A ring of 13 squares around 1/10 of a flux quantum

· · A B C D
E F G ○ H ·
I J K L M ·

A flux f = 1/10 threads the hole ○, and the lettered unit squares are field-free, with Neumann walls. Bound the lowest eigenvalue λ₁ of the continuum magnetic Laplacian.

Bounds, including those on the difference between two levels, are rounded outwards (lower ones down, upper ones up). Gaps and that difference come from the printed bounds.

For an upper bound, let ψ have constant modulus, and let its phase change only across the strips from the hole to the outside: B, H and L of length 1; EFG of length 3. They add like resistors, to Σ1/length = 10/3, so λ₁ ≤ (π/5)²/(13×10/3) ≤ 0.00912.

From below, split ψ into its means on the squares and a remainder, which costs at least π². That gives 1/λ₁ ≤ 1/a + 1/π², where a is the lowest level of the squares' graph Laplacian, with the phase π/5 on KL. Less 0.0039, that matrix has these Gaussian pivots:

square | neighbours | diagonal | pivot
A | B G | 1.9961 | 1.996
B | A C | 1.9961 | 1.495
C | B D H | 2.9961 | 2.327
D | C | 0.9961 | 0.566
E | F I | 1.9961 | 1.996
F | E G J | 2.9961 | 2.495
G | A F K | 2.9961 | 1.842
H | C M | 1.9961 | 1.206
I | E J | 1.9961 | 1.372
J | F I K | 2.9961 | 1.374
K | G J L | 2.9961 | 1.150
L | K M | 1.9961 | 1.126
M | H L | 1.9961 | 6.3×10⁻⁵

All 13 are positive, so a > 0.0039 and λ₁ ≥ 0.00389. On Crouzeix–Raviart triangles of diameter h:

h | edges | Liu's bound | linear Ritz | gap/Ritz | time
1 | 89 | 0.00443 | 0.00592 | 25% | 10 ms
1/2 | 334 | 0.00478 | 0.00539 | 11% | 30 ms
1/4 | 1292 | 0.00495 | 0.00519 | 4.6% | 50 ms
1/8 | 5080 | 0.005018 | 0.005113 | 1.9% | 0.2 s

Given Liu's bound on a higher level, Lehmann–Goerisch with quartic elements encloses two.

f | graph bound | given | λ₁ | λ₂ | strips' bound
1/12 | 0.00270 | λ₃ ≥ 0.721 | 0.003523 to 0.003525 | 0.2667 to 0.2668 | π²/1560 ≤ 0.00633
1/10 | 0.00389 | λ₃ ≥ 0.719 | 0.005064 to 0.005065 | 0.2645 to 0.2646 | 3π²/3250 ≤ 0.00912
1/6 | 0.0106 | λ₃ ≥ 0.709 | 0.01390 to 0.01391 | 0.2519 to 0.2520 | π²/390 ≤ 0.0254
1/4 | 0.0234 | λ₃ ≥ 0.696 | 0.03048 to 0.03049 | 0.2292 to 0.2293 | 3π²/520 ≤ 0.0570
1/3 | 0.0400 | λ₃ ≥ 0.685 | 0.05182 to 0.05184 | 0.2017 to 0.2018 | 2π²/195 ≤ 0.102
5/12 | 0.0577 | λ₃ ≥ 0.677 | 0.07430 to 0.07431 | 0.1746 to 0.1747 | 5π²/312 ≤ 0.159
1/2 | 0.0673 | λ₃ ≥ 0.675 | 0.08637 to 0.08638 | 0.1609 to 0.1610 | 3π²/130 ≤ 0.228

At f = 1/2 they avoid crossing by 0.0745 to 0.0747, and the lower quartic state has these probabilities, in percent and uncertified:

   ·    ·  7.2  3.2  0.7  0.5
16.8 13.9  9.8    ○  0.2    ·
16.9 14.3 10.0  4.9  1.6    ·